The zero-point energy of springs on a graph of six sites and eight bonds

Each site has a position x and a momentum p = −i∂/∂x. Enclose the lowest eigenvalue E₀ of
  (a) 2H = Σ pᵢ² + 4x₁² + 4x₂² + 4x₃² + 4x₄² + 4x₅² + 4x₆² + 3(x₁ − x₂)² + 3(x₁ − x₃)² + 3(x₂ − x₄)² + 3(x₂ − x₅)² + 3(x₃ − x₄)² + 3(x₃ − x₅)² + 3(x₄ − x₆)² + 3(x₅ − x₆)²
  (b) 2H = Σ pᵢ² + 2x₁² + 4x₂² + 4x₃² + 4x₄² + 4x₅² + 2x₆² + (x₁ − x₂)² + (x₁ − x₃)² + (x₂ − x₄)² + (x₂ − x₅)² + (x₃ − x₄)² + (x₃ − x₅)² + (x₄ − x₆)² + (x₅ − x₆)²

Bounds are rounded outwards (lower ones down, upper ones up), and the rounded matrix W has its diagonal lowered where the proof needs it. Percentages come from the rounded numbers as printed.

(a) The potential is xᵀKx/2, with K = [[10, −3, −3, 0, 0, 0], [−3, 13, 0, −3, −3, 0], [−3, 0, 13, −3, −3, 0], [0, −3, −3, 13, 0, −3], [0, −3, −3, 0, 13, −3], [0, 0, 0, −3, −3, 10]]. Dropping the springs gives E₀ ≥ 6, and a product of Gaussians gives E₀ ≤ ½Σ√Kᵢᵢ = √10 + 2√13 ≤ 10.3734. The exact answer is ½ tr √K, so let W be a rounded, symmetric √K. With A = ∇ + Wx and R = K − W², 2H = A†·A + ΣWᵢᵢ + xᵀRx. If R is diagonally dominant then R ⪰ 0, and ½ tr W is a lower bound. The energy of the state exp(−xᵀWx/2) exceeds that by ¼ tr(RW⁻¹), which is at most (tr R)/(4w) if W ⪰ w > 0.

Keeping only the diagonal and the bonds, take W = [[2.9, −0.5, −0.5, 0, 0, 0], [−0.5, 3.2, 0, −0.4, −0.4, 0], [−0.5, 0, 3.2, −0.4, −0.4, 0], [0, −0.4, −0.4, 3.2, 0, −0.5], [0, −0.4, −0.4, 0, 3.2, −0.5], [0, 0, 0, −0.5, −0.5, 2.9]].
Then R = [[1.09, 0.05, 0.05, −0.4, −0.4, 0], [0.05, 2.19, −0.57, −0.44, −0.44, −0.4], [0.05, −0.57, 2.19, −0.44, −0.44, −0.4], [−0.4, −0.44, −0.44, 2.19, −0.57, 0.05], [−0.4, −0.44, −0.44, −0.57, 2.19, 0.05], [0, −0.4, −0.4, 0.05, 0.05, 1.09]], whose diagonal dominates by 0.19, 0.29, 0.29, 0.29, 0.29, 0.19. So E₀ ≥ 9.3. Gershgorin's discs give w = 1.9, and E₀ ≤ 9.3 + 10.94/(4·1.9) = 4081/380 ≤ 10.7395, which does not improve on the earlier upper bound.

Take W = [[3.04, −0.46, −0.46, −0.06, −0.06, −0.02], [−0.46, 3.46, −0.08, −0.44, −0.44, −0.06], [−0.46, −0.08, 3.46, −0.44, −0.44, −0.06], [−0.06, −0.44, −0.44, 3.46, −0.08, −0.46], [−0.06, −0.44, −0.44, −0.08, 3.46, −0.46], [−0.02, −0.06, −0.06, −0.46, −0.46, 3.04]].
Then R = [[0.3276, −0.1008, −0.1008, −0.0288, −0.0288, 0.0112], [−0.1008, 0.4196, −0.0488, −0.0808, −0.0808, −0.0288], [−0.1008, −0.0488, 0.4196, −0.0808, −0.0808, −0.0288], [−0.0288, −0.0808, −0.0808, 0.4196, −0.0488, −0.1008], [−0.0288, −0.0808, −0.0808, −0.0488, 0.4196, −0.1008], [0.0112, −0.0288, −0.0288, −0.1008, −0.1008, 0.3276]], whose diagonal dominates by 0.0572, 0.0796, 0.0796, 0.0796, 0.0796, 0.0572. So E₀ ≥ 9.96. Gershgorin's discs give w = 1.98, and E₀ ≤ 9.96 + 2.3336/(4·1.98) ≤ 10.2547.

Hence 9.96 ≤ E₀ ≤ 10.2547, a gap of 6.9% of the upper bound on what the springs add (10.2547 − 6 = 4.2547). Numerically (uncertified) E₀ ≈ 10.1242, so the lower bound has 56% of the slack.

(b) Now K = [[4, −1, −1, 0, 0, 0], [−1, 7, 0, −1, −1, 0], [−1, 0, 7, −1, −1, 0], [0, −1, −1, 7, 0, −1], [0, −1, −1, 0, 7, −1], [0, 0, 0, −1, −1, 4]]. Without springs, E₀ ≥ 4 + √2 ≥ 5.4142, and a product of Gaussians gives E₀ ≤ ½Σ√Kᵢᵢ = 2 + 2√7 ≤ 7.2916.

Take W = [[1.8, −0.2, −0.2, 0, 0, 0], [−0.2, 2.5, 0, −0.2, −0.2, 0], [−0.2, 0, 2.5, −0.2, −0.2, 0], [0, −0.2, −0.2, 2.5, 0, −0.2], [0, −0.2, −0.2, 0, 2.5, −0.2], [0, 0, 0, −0.2, −0.2, 1.8]].
Then R = [[0.68, −0.14, −0.14, −0.08, −0.08, 0], [−0.14, 0.63, −0.12, 0, 0, −0.08], [−0.14, −0.12, 0.63, 0, 0, −0.08], [−0.08, 0, 0, 0.63, −0.12, −0.14], [−0.08, 0, 0, −0.12, 0.63, −0.14], [0, −0.08, −0.08, −0.14, −0.14, 0.68]], whose diagonal dominates by 0.24, 0.29, 0.29, 0.29, 0.29, 0.24. So E₀ ≥ 6.8. Gershgorin's discs give w = 1.4, and E₀ ≤ 6.8 + 3.88/(4·1.4) = 1049/140 ≤ 7.4929, which does not improve on the earlier upper bound.

Take W = [[1.85, −0.2, −0.2, 0, 0, 0], [−0.2, 2.55, 0, −0.2, −0.2, 0], [−0.2, 0, 2.55, −0.2, −0.2, 0], [0, −0.2, −0.2, 2.55, 0, −0.2], [0, −0.2, −0.2, 0, 2.55, −0.2], [0, 0, 0, −0.2, −0.2, 1.85]].
Then R = [[0.4975, −0.12, −0.12, −0.08, −0.08, 0], [−0.12, 0.3775, −0.12, 0.02, 0.02, −0.08], [−0.12, −0.12, 0.3775, 0.02, 0.02, −0.08], [−0.08, 0.02, 0.02, 0.3775, −0.12, −0.12], [−0.08, 0.02, 0.02, −0.12, 0.3775, −0.12], [0, −0.08, −0.08, −0.12, −0.12, 0.4975]], whose diagonal dominates by 0.0975, 0.0175, 0.0175, 0.0175, 0.0175, 0.0975. So E₀ ≥ 6.95. Gershgorin's discs give w = 1.45, and E₀ ≤ 6.95 + 2.505/(4·1.45) = 8563/1160 ≤ 7.3819, which does not improve on the earlier upper bound.

Hence 6.95 ≤ E₀ ≤ 7.2916, a gap of 18% of the upper bound on what the springs add (7.2916 − 5.4142 = 1.8774). Numerically E₀ ≈ 7.2196, so the lower bound has 79% of the slack.